Density-matrix bounds for difluoroacetylene (FCCF) as the C1–C2 bond stretches, (10e, 10o)

The model geometry is linear, with these bond lengths in Å: C1–F1, C2–F2 1.28; C1–C2 1.20. From there C1–C2 is set to r = 1, 1.2, 1.4, 1.7, 2, 2.4 and 3 Å, the pieces moving rigidly. At each point H is the Coulomb Hamiltonian of 10 electrons in the 10 natural orbitals of a ¹Ag CASSCF/cc-pVDZ solution, with 10 inner orbitals (3 ag, 1 b₂g, 1 b₃g, 3 b₁u, 1 b₂u, 1 b₃u) kept full. This finite model is defined by its integrals in double precision, and its lower bounds say nothing about the continuum.

Orbitals at 1.2 Å (D2h labels; main atomic weights):
1 (b₁u): σ(C–F); F 2p 67%, C 2p 19%
2 (ag): σ(C–F, C–C); C 2s 53%, F 2p 43%
3 (ag): σ(C–F, C–C); C 2p 57%, F 2p 27%
4 (b₂u), 5 (b₃u): π(C1–C2); C 2p 97%
6 (b₂g), 7 (b₃g): π*(C1–C2); C 2p 93%
8 (b₁u): σ*(C–F, C–C); C 2s 75%, F 2p 17%
9 (ag): σ*(C–F); C 2p 34%, C 2s 26%, F 2p 22%
10 (b₁u): σ*(C1–C2); C 2p 60%, C 2s 13%, non-valence 14%

E(r) is H's lowest singlet eigenvalue, in millihartree (mEh) from −274.472 hartree. The correlation energy will mean its depth below the restricted Hartree–Fock solution of H that is reached from Φ, the closed-shell determinant of these orbitals with most weight in that state. How do the lower bounds hold up along this path, and do MP2 or coupled cluster fall below them?

Energy bounds are rounded outwards (lower ones down, upper ones up), and MP2, CCSD and CCSD(T) energies towards E. The bounds' gaps, and the percentages that follow, come from the printed numbers.

⟨H⟩ is linear in the one- and two-electron density matrices (the moments), so its minimum under conditions that every state obeys is a lower bound, here certified in interval arithmetic. The minimizing moments are called the optimum. With annihilators a, occupations n = a†a and their total N, ⟨B†B⟩ ≥ 0 for any linear combination B of monomials aa (D), a†a† (Q) or a†a (G). For aaa (T1) or a†aa (T2), the three-electron terms cancel in ⟨B†B + BB†⟩ ≥ 0. The moments are spin-invariant, and obey the sum rules ⟨X(N − 10)⟩ = ⟨XS_z⟩ = 0 for X = 1 or a†a.

Full CI gives the trial state Ψ (¹Ag), which is numerically exact, so the gaps below are the lower bounds' own slack.
r | natural occupations | weight of Φ | correlation energy | E ≤
1 Å | 1.99 1.98 1.98 1.96 1.96 0.03 0.03 0.03 0.02 0.01 | 0.94 | 134 | −35.345
1.2 Å | 1.98 1.98 1.98 1.94 1.94 0.06 0.06 0.04 0.02 0.01 | 0.91 | 164 | −164.193
1.4 Å | 1.98 1.98 1.96 1.90 1.90 0.09 0.09 0.06 0.02 0.01 | 0.87 | 201 | −110.755
1.7 Å | 1.98 1.98 1.91 1.76 1.76 0.20 0.20 0.19 0.02 0.02 | 0.72 | 278 | 38.29
2 Å | 1.99 1.99 1.95 1.82 1.60 0.40 0.16 0.06 0.02 0.02 | 0.70 | 186 | 94.27
2.4 Å | 1.99 1.99 1.95 1.92 1.33 0.68 0.06 0.05 0.02 0.02 | 0.61 | 221 | 57.875
3 Å | 1.99 1.99 1.95 1.94 1.11 0.89 0.05 0.05 0.02 0.02 | 0.52 | 266 | 42.170

Lower bounds, with each gap as a share of the correlation energy:
r | DQ | DQG | DQG+T1 | DQG+T1+T2
1 Å | −1174 (850%) | −51.76 (12%) | −40.89 (4.1%) | −35.812 (0.35%)
1.2 Å | −2087 (1172%) | −185.2 (13%) | −172.01 (4.8%) | −165.152 (0.58%)
1.4 Å | −2735 (1306%) | −137.9 (14%) | −122.48 (5.8%) | −112.708 (0.97%)
1.7 Å | −3287 (1196%) | −3.5 (15%) | 17.0 (7.7%) | 32.59 (2.1%)
2 Å | −3456 (1909%) | 47.4 (25%) | 73.6 (11%) | 90.53 (2.0%)
2.4 Å | −3864 (1775%) | 33.1 (11%) | 50.21 (3.5%) | 57.164 (0.32%)
3 Å | −4351 (1652%) | 23.52 (7.0%) | 37.66 (1.7%) | 41.969 (0.076%)
mean seconds | 0.08 | 0.2 | 0.4 | 3.0

Next is the DQG optimum, uncertified. An eigenvalue is the least value of a condition's mean square over B with coefficients of norm 1 (– if above −10⁻⁵). At 2 Å another singlet is so close that the optimum may resemble a mixture of states.
r | DQG gap | largest difference from Ψ's occupations | T1 eigenvalue | T2 eigenvalue | gap closed by T1
1 Å | 16.415 | 0.0062 | −0.0055 | −0.0085 | 66%
1.2 Å | 21.007 | 0.011 | −0.0090 | −0.014 | 63%
1.4 Å | 27.145 | 0.018 | −0.015 | −0.020 | 57%
1.7 Å | 41.79 | 0.14 | −0.036 | −0.034 | 49%
2 Å | 46.87 | 0.34 | −0.042 | −0.058 | 56%
2.4 Å | 24.775 | 0.073 | −0.032 | −0.047 | 69%
3 Å | 18.65 | 0.033 | −0.026 | −0.036 | 76%

At 1.2 Å, Ψ has the leading weights |2222200000⟩ 0.912, |2221111000⟩ 0.016, |2222020000⟩ 0.013 (digits are occupations of that point's natural orbitals, in order). The DQG optimum violates T1, for example on orbitals 5 [π(C1–C2)], 6 [π*(C1–C2)] and 8 [σ*(C–F, C–C)]. Take B₁ = a₈↓a₈↑a₆↑ and B₂ = a₆↑a₅↓a₅↑ (braces are anticommutators).
rounded mean of | Ψ | DQG
{B₁†, B₁} = n₆↑n₈↑n₈↓ + (1−n₆↑)(1−n₈↑)(1−n₈↓) = 1 − n₆↑ − n₈↑ − n₈↓ + n₆↑n₈↑ + n₆↑n₈↓ + n₈↑n₈↓ | 0.945 | 0.951
{B₂†, B₂} = n₅↑n₅↓n₆↑ + (1−n₅↑)(1−n₅↓)(1−n₆↑) | 0.002 | 0.000
{B₁†, B₂} = [n₆↑ + (1−n₆↑)]a†₈↑a†₈↓a₅↓a₅↑ = a†₈↑a†₈↓a₅↓a₅↑ | −0.034 | −0.057
In the last column B₂ has a mean square of about zero, which by Cauchy–Schwarz leaves no room for such a cross term. For B = B₁ + 11B₂, ⟨B†B + BB†⟩ = 0.951 + 121×0.000 − 22×0.057 = −0.303, against 0.439 in Ψ. Alone, this 2×2 block gains next to nothing.

That optimum also violates T2, for example on orbitals 2 [σ(C–F, C–C)], 4 [π(C1–C2)], 6, 7 [π*(C1–C2)] and 8 [σ*(C–F, C–C)]. Take B₁ = a†₈↓a₇↑a₂↑, B₂ = a†₆↓a₆↑a₄↑ and B₃ = a†₇↓a₇↑a₄↑, with {B₁†, B₂} = 0.
rounded mean of | Ψ | DQG
{B₁†, B₁} = n₂↑n₇↑(1−n₈↓) + (1−n₂↑)(1−n₇↑)n₈↓ = n₈↓ + n₂↑n₇↑ − n₂↑n₈↓ − n₇↑n₈↓ | 0.0275 | 0.0244
{B₂†, B₂} = n₄↑n₆↑(1−n₆↓) + (1−n₄↑)(1−n₆↑)n₆↓ | 0.0160 | 0.0173
{B₃†, B₃} = n₄↑n₇↑(1−n₇↓) + (1−n₄↑)(1−n₇↑)n₇↓ | 0.0048 | 0.0042
{B₁†, B₃} = −[n₇↑ + (1−n₇↑)]a†₂↑a†₇↓a₈↓a₄↑ = −a†₂↑a†₇↓a₈↓a₄↑ | −0.0061 | −0.0082
{B₂†, B₃} = [n₄↑ + (1−n₄↑)]a†₆↑a†₇↓a₇↑a₆↓ = a†₆↑a†₇↓a₇↑a₆↓ | −0.0046 | −0.0083
For B = B₁ + B₂ + 2B₃, the last column gives ⟨B†B + BB†⟩ = 0.0244 + 0.0173 + 4×0.0042 − 4×0.0082 − 4×0.0083 = −0.0075, against 0.0199 in Ψ. Alone, this 3×3 block gains next to nothing.

At 2 Å, where the DQG gap is largest in mEh, Ψ has the leading weights |2222200000⟩ 0.698, |2222020000⟩ 0.173, |2220202000⟩ 0.045. The DQG optimum violates T1, for example on orbitals 3 [σ(C1–C2)], 5 [π(C1–C2)], 6 [π*(C1–C2)], 7 [mixed π] and 8 [π*(C1–C2)]. Take B₁ = a₇↑a₆↓a₃↑ and B₂ = a₈↓a₅↑a₃↑.
rounded mean of | Ψ | DQG
{B₁†, B₁} = n₃↑n₆↓n₇↑ + (1−n₃↑)(1−n₆↓)(1−n₇↑) = 1 − n₃↑ − n₆↓ − n₇↑ + n₃↑n₆↓ + n₃↑n₇↑ + n₆↓n₇↑ | 0.018 | 0.069
{B₂†, B₂} = n₃↑n₅↑n₈↓ + (1−n₃↑)(1−n₅↑)(1−n₈↓) | 0.013 | 0.008
{B₁†, B₂} = [n₃↑ + (1−n₃↑)]a†₆↓a†₇↑a₈↓a₅↑ = a†₆↓a†₇↑a₈↓a₅↑ | 0.001 | 0.042
In the last column the cross term's size exceeds the Cauchy–Schwarz limit √(0.069×0.008) = 0.023. For B = B₁ − 2B₂, ⟨B†B + BB†⟩ = 0.069 + 4×0.008 − 4×0.042 = −0.067, against 0.066 in Ψ. Alone, this 2×2 block gives E ≥ 48.1, closing 1.5% of the gap.

That optimum also violates T2, for example on orbitals 5 [π(C1–C2)] and 6, 8 [π*(C1–C2)]. For B = a†₈↓a₆↑a₅↓, {B†, B} = n₅↓n₆↑(1−n₈↓) + (1−n₅↓)(1−n₆↑)n₈↓ = n₈↓ + n₅↓n₆↑ − n₅↓n₈↓ − n₆↑n₈↓ has the mean 0.006 in Ψ, but −0.016 in that optimum. Alone, this inequality gives E ≥ 47.7, closing 0.6% of the gap.

At 3 Å, Ψ has the leading weights |2222200000⟩ 0.519, |2222020000⟩ 0.412, |2211201100⟩ 0.014. The DQG optimum violates T2, for example on orbitals 5 [π(C1–C2)], 6 [π*(C1–C2)], 7 [mixed π] and 8 [π*(C1–C2)]. Take B₁ = a†₈↓a₇↑a₅↑, B₂ = a†₇↓a₈↑a₅↑ and B₃ = a†₅↓a₆↑a₅↑.
rounded mean of | Ψ | DQG
{B₁†, B₁} = n₅↑n₇↑(1−n₈↓) + (1−n₅↑)(1−n₇↑)n₈↓ = n₈↓ + n₅↑n₇↑ − n₅↑n₈↓ − n₇↑n₈↓ | 0.013 | 0.027
{B₂†, B₂} = n₅↑(1−n₇↓)n₈↑ + (1−n₅↑)n₇↓(1−n₈↑) | 0.013 | 0.008
{B₃†, B₃} = n₅↑(1−n₅↓)n₆↑ + (1−n₅↑)n₅↓(1−n₆↑) | 0.001 | 0.008
{B₁†, B₂} = −[n₅↑ + (1−n₅↑)]a†₇↑a†₇↓a₈↓a₈↑ = −a†₇↑a†₇↓a₈↓a₈↑ | −0.013 | −0.018
{B₁†, B₃} = [n₅↑ + (1−n₅↑)]a†₅↓a†₇↑a₈↓a₆↑ = a†₅↓a†₇↑a₈↓a₆↑ | 0.000 | 0.020
{B₂†, B₃} = [n₅↑ + (1−n₅↑)]a†₅↓a†₈↑a₇↓a₆↑ = a†₅↓a†₈↑a₇↓a₆↑ | 0.000 | 0.013
For B = B₁ + B₂ − B₃, the last column gives ⟨B†B + BB†⟩ = 0.027 + 0.008 + 0.008 − 2×0.018 − 2×0.020 − 2×0.013 = −0.059, against 0.001 in Ψ. Alone, this 3×3 block, the better of two tried, gives E ≥ 25.39, closing 10% of the gap.

MP2, CCSD (iterated from the CISD amplitudes) and CCSD(T) are floating-point values for the same H, on the restricted Hartree–Fock solution that Φ relaxes to. A value below a lower bound is marked with the first rung that shows it. A ? means that the printed bounds do not decide. Unmarked values lie above E.
r | HOMO–LUMO gap (hartree) | MP2 | CCSD | CCSD(T)
1 Å | 1.06 | −10.3 | −34.64 | −34.92
1.2 Å | 0.83 | −138.2 | −162.68 | −163.12
1.4 Å | 0.66 | −85.7 | −107.7 | −108.4
1.7 Å | 0.40 | 59.5 | 45.5 | 43.7
2 Å | 0.35 | 176.6 | 96.6 | 94.62
2.4 Å | 0.26 | 155.3 | 58.11 | 57.53 ?
3 Å | 0.19 | 142.1 | 42.184 | 41.88 < DQG+T1+T2
CCSD(T) is below this H's exact energy at 3 Å, by at least 41.969 − 41.88 = 0.089 mEh (0.033% of the correlation energy).

One point's lower bound and another's upper bound enclose E(3 Å) − E(1.2 Å), which the trial energies put at 206.363.
conditions | at least | at most | width over that
DQG | 23.52 − (−164.193) = 187.713 | 42.170 − (−185.2) = 227.37 | 19%
DQG+T1 | 37.66 − (−164.193) = 201.853 | 42.170 − (−172.01) = 214.18 | 6.0%
DQG+T1+T2 | 41.969 − (−164.193) = 206.162 | 42.170 − (−165.152) = 207.322 | 0.56%
DQG proves that 1.2 Å is the lowest of these points in this orbital space, whereas DQ cannot rule out 1 Å, 1.4 Å, 1.7 Å, 2 Å, 2.4 Å or 3 Å.